Frustrating spins 1 on a 9-site fragment of the face-centred cubic lattice

All 9 sites have spin s = 1. H = Σ J Sᵢ·Sⱼ over 14 bonds:
J = 3 on 2–5, 5–6, 7–8, 7–9
J = 1 on 1–4, 3–4, 4–5, 4–7
J = x on 1–3, 1–5, 2–6, 3–7, 5–7, 8–9
As x rises from 0, bound the first point x* at which the ground state's total spin changes.

Bounds are rounded outwards (lower ones down, upper ones up), and the intercepts and slopes of the states' lines are rounded up. Percentages come from the printed bounds.

Write H = A + xB. For x ≤ 0, Lieb–Mattis applies to the sublattices {1,3,5,7} and {2,4,6,8,9}, of spins 4×1 = 4 and 5×1 = 5, so S = 1. Let E be the lowest energy with S = 1, and F that of the other 9 sectors. Certified diagonalization (0.6 s) gives, at x = 0:
S | multiplets | energy ≥ | slope ⟨B⟩ ≤
0 | 232 | −21.814 | 4.085
1 | 603 | −22.167 | 4.937
2 | 750 | −21.859 | 4.425
3 | 672 | −21.308 | 3.618
4 | 468 | −19.935 | 3.039
The 5 sectors left out have energy ≥ −17.518.

Split B into solvable pieces, with S(…) summing spins:
  S(1,7)·S(3,5) ≥ −2×(2 + 1) = −6
  S₂·S₆ ≥ −1×(1 + 1) = −2; likewise S₈·S₉
So B ≥ −6 − 2×2 = −10. By Weyl, F ≥ −21.859 − 10x while E's state at x = 0 gives E ≤ −22.166 + 4.937x, so x* ≥ 0.307/14.937 ≥ 0.0205.

E and F are concave, so they lie above their chords and below their states' lines ⟨A⟩ + x⟨B⟩. The spin holds while one of E's lines is under F's chords, and has changed once one of F's lines is under E's chords. A coarse scan first finds the spin changed at x = 0.5, so start there.
x = 0.5: E ≥ −20.311 with line −20.736 + 0.853x, and F ≥ −20.381 (S = 0) with line −20.727 + 0.695x.
  −22.166 + 4.937x minus F's chord is −0.307 at 0 and 0.6835 at 0.5, so x* ≥ 0.5×0.307/0.9905 ≥ 0.15.
  −20.727 + 0.695x minus E's chord is 1.44 at 0 and −0.0685 at 0.5, so x* ≤ 0.5×1.44/1.5085 ≤ 0.48.
x = 0.3: E ≥ −20.775 with line −21.972 + 3.994x, and F ≥ −20.722 (S = 0) with line −21.568 + 2.822x.
  [0, 0.3] is safe: at worst, at 0.3, −20.773 < −20.722.
  −21.972 + 3.994x minus F's chord is −0.0518 at 0.3 and 0.406 at 0.5, so x* ≥ 0.3 + 0.2×0.0518/0.4578 ≥ 0.32.
  −20.727 + 0.695x minus E's chord is 0.2565 at 0.3 and −0.0685 at 0.5, so x* ≤ 0.3 + 0.2×0.2565/0.325 ≤ 0.46.
x = 0.4: E ≥ −20.453 with line −21.341 + 2.221x, and F ≥ −20.495 (S = 0) with line −21.164 + 1.675x.
  −21.972 + 3.994x minus F's chord is −0.0518 at 0.3 and 0.1206 at 0.4, so x* ≥ 0.3 + 0.1×0.0518/0.1724 ≥ 0.330.
  −21.164 + 1.675x minus E's chord is 0.1135 at 0.3 and −0.041 at 0.4, so x* ≤ 0.3 + 0.1×0.1135/0.1545 ≤ 0.374.
x = 0.35: E ≥ −20.591 with line −21.735 + 3.272x, and F ≥ −20.594 (S = 0) with line −21.391 + 2.28x.
  −21.735 + 3.272x minus F's chord is −0.0314 at 0.3 and 0.0042 at 0.35, so x* ≥ 0.3 + 0.05×0.0314/0.0356 ≥ 0.3441.
  −21.391 + 2.28x minus E's chord is 0.068 at 0.3 and −0.002 at 0.35, so x* ≤ 0.3 + 0.05×0.068/0.07 ≤ 0.3486.
x = 0.345: E ≥ −20.6073 with line −21.7678 + 3.3641x, and F ≥ −20.6053 (S = 0) with line −21.412 + 2.3386x.
  [0.3, 0.345] is safe: at worst, at 0.345, −20.607 < −20.606.
  −21.7678 + 3.3641x minus F's chord is −0.0018855 at 0.345 and 0.003635 at 0.35, so x* ≥ 0.345 + 0.005×0.0018855/0.0055205 ≥ 0.3467.
  −21.412 + 2.3386x minus E's chord is 0.002117 at 0.345 and −0.00249 at 0.35, so x* ≤ 0.345 + 0.005×0.002117/0.004607 ≤ 0.3473.

So 0.3467 ≤ x* ≤ 0.3473. The width is 0.17% of the lower end, and Weyl's bound reached 5.9% of that end. To first order in x, S = 0 would cross at (−21.814 + 22.167)/(4.937 − 4.085) ≈ 0.414. Classical spins start to cant near 0.250. Further diagonalization finds a ground state with S = 0 at x = 0.348, 0.5 and 1; S = 1 at x = 1.5, 2, 3, 5 and 10.